Temple's bound for LiH₅⁷⁺ as a piece of the body-centred cubic lattice

Nuclei 1–6, of charges 1, 3, 1, 1, 1, 1, are fixed at (0,2,1), (1,1,0), (1,1,2), (2,0,3), (2,2,1) and (3,3,2), in units of 1.5/√3. An electron in ℝ³, at distances r₁, …, r₆ from them, has H = −½Δ − 1/r₁ − 3/r₂ − 1/r₃ − 1/r₄ − 1/r₅ − 1/r₆ in atomic units. We enclose its ground energy E from a trial function's mean ⟨H⟩ and variance σ².

Bounds are rounded outwards (lower ones down, upper ones up), and gaps come from the printed numbers. Each basis's ⟨H⟩ and Eckart's numerator are rounded up, and ρ and Eckart's denominator down.

The point group is C₁, and no two sites are equivalent. The distances, which the sums use unrounded, are
site | to 1 | to 2 | to 3 | to 4 | to 5 | to 6 | others' charge/distance, summed | ⟨H⟩ in its 1s orbital
1 | 0 | 1.5 | 1.5 | 3 | 1.73 | 2.87 | 3.93 | −4.04
2 | 1.5 | 0 | 1.73 | 2.87 | 1.5 | 3 | 2.59 | −7.09
3 | 1.5 | 1.73 | 0 | 1.5 | 1.5 | 2.45 | 4.14 | −4.23
4 | 3 | 2.87 | 1.5 | 0 | 2.45 | 2.87 | 2.80 | −3.19
5 | 1.73 | 1.5 | 1.5 | 2.45 | 0 | 1.5 | 4.32 | −4.34
6 | 2.87 | 3 | 2.45 | 2.87 | 1.5 | 0 | 2.77 | −3.16

If ρ is at most the next level, then ⟨(H−E)(H−ρ)⟩ ≥ 0, so E ≥ ⟨H⟩ − σ²/(ρ − ⟨H⟩) once ⟨H⟩ < ρ. Birman–Schwinger with N Sturmian shells on each of the 6 sites and a bounded tail certifies these floors under the first three levels:
N | lowest | second | third | time
2 | −10.9 | −6.01 | −5.66 | 30 ms
4 | −8.23 | −4.94 | −4.14 | 70 ms
6 | −7.55 | −4.80 | −4.00 | 0.3 s
8 | −7.331 | −4.748 | −3.975 | 1.7 s
So take ρ = −4.75.

As a first trial function u, add up
3e^(−r₂²) + 10e^(−8r₂²).
With T = −½Δ and V = T − H, normalized u has ⟨T⟩ = 4.23, ⟨V⟩ = 11.05, ‖Tu‖² = 59.3, 2⟨Tu,Vu⟩ = 168.5 and ⟨V²⟩ = 183.5. So ⟨H⟩ is in [−6.83, −6.82] and σ² = ‖Hu‖² − ⟨H⟩² ≈ 59.3 − 168.5 + 183.5 − 46.6, from unrounded integrals, is at most 27.8, which gives E ≥ −6.83 − 27.8/2.07 ≥ −20.3.

Now give each site Gaussians with exponents 0.2×2.5ʲ, j = 0–31 for s, 1–10 for p, 1–6 for d and 2–4 for f; the interval integrals take 16 s. Temple uses the Ritz vector, and Lehmann's bound is Temple's maximized over the basis, which grows in j or in angular momentum, whichever gives the smaller σ². The split is the percentage of σ² within 0.04 of a site, from 0.04 to 0.4, and beyond 0.4 (uncertified).
basis | size | ⟨H⟩ | σ² ≤ | split | Temple | Lehmann | its gap/(−E)
s, j≤3 | 24 | −6.676 | 19.7 | 38/53/9 | −16.91 | −11.03 | 61%
s, j≤6 | 42 | −7.095 | 15.1 | 86/13/1 | −13.54 | −9.74 | 37%
s, j≤10 | 66 | −7.108 | 3.15 | 94/2/4 | −8.45 | −8.12 | 14%
s, j≤15 | 96 | −7.108 | 0.475 | 68/5/27 | −7.31 | −7.30 | 2.7%
s, j≤20 | 126 | −7.1085 | 0.190 | 19/14/67 | −7.190 | −7.167 | 0.82%
sp, j≤20 | 306 | −7.1342 | 0.0405 | 78/2/20 | −7.152 | −7.151 | 0.24%
sp, j≤25 | 336 | −7.13429 | 0.0121 | 27/6/67 | −7.1394 | −7.1387 | 0.062%
spd, j≤25 | 516 | −7.13504 | 0.00405 | 79/3/18 | −7.1368 | −7.1367 | 0.023%
spd, j≤31 | 552 | −7.135043 | 0.00108 | 22/12/66 | −7.13550 | −7.13541 | 0.0051%
spdf, j≤31 | 678 | −7.135072 | 0.000447 | 49/11/40 | −7.13526 | −7.13525 | 0.0025%
In the last row Temple's bound is 0.000447/2.39 ≈ 0.00019 under ⟨H⟩, and beats the Sturmian floor −7.331.

Raising the top exponent from 1907 to 186265 divides σ² by 6.6 and lifts Temple's bound by 1.1, while the unrounded ⟨H⟩ moves by 6×10⁻⁵. A missing cusp costs variance in proportion to (charge × ψ)² at the site. The best ψ has |ψ| = 0.083 at {1}, |ψ| = 2.9 at {2}, |ψ| = 0.056 at {3}, |ψ| = 0.0022 at {4}, |ψ| = 0.094 at {5} and |ψ| = 0.0020 at {6}, which, counting every site, predicts shares of <1%, 100%, <1%, <1%, <1% and <1%; within 0.04 of the sites, the row s, j≤10 has <1%, 100%, <1%, <1%, <1% and <1%. In the row s, j≤3, Lehmann's vector cuts Temple's error, measured from −7.135072, 2.5-fold although only 37% of it is the wanted state; 54% is the last row's second Ritz state, at −4.71.

Leaving out some of the 678 functions moves the two unrounded bounds as follows:
left out | ⟨H⟩ rises by | Lehmann falls by
j>10 | 5.9×10⁻⁵ | 0.38
exponents up to 0.5 | 0.00079 | 0.0015
p | 0.0090 | 0.0093
d | 0.00044 | 0.0015
f | 3.0×10⁻⁵ | 0.00017
those on {1} | 0.00032 | 0.0013
those on {2} | 1.1 | 0.93
those on {3} | 0.00015 | 0.00037
those on {4} | 5.9×10⁻⁷ | 3.5×10⁻⁶
those on {5} | 0.00042 | 0.0010
those on {6} | 3.6×10⁻⁷ | 3.1×10⁻⁶

With ρ = −6.01 from N = 2, Temple's last gap would be 0.00040 in place of 0.00019. Lehmann's method with two levels under ρ = −3.98 gives E ≥ −7.13521. Its floor for the second level, with the second Ritz value, puts that level in [−4.70715, −4.70674], which is [2.42792, 2.42847] above E. By Eckart's inequality, at most (⟨H⟩ − E)/(ρ − E) ≤ 0.00014/2.38 ≤ 5.9×10⁻⁵ of the last Ritz vector's squared norm lies outside the true state. Altogether −7.13521 ≤ E ≤ −7.135072.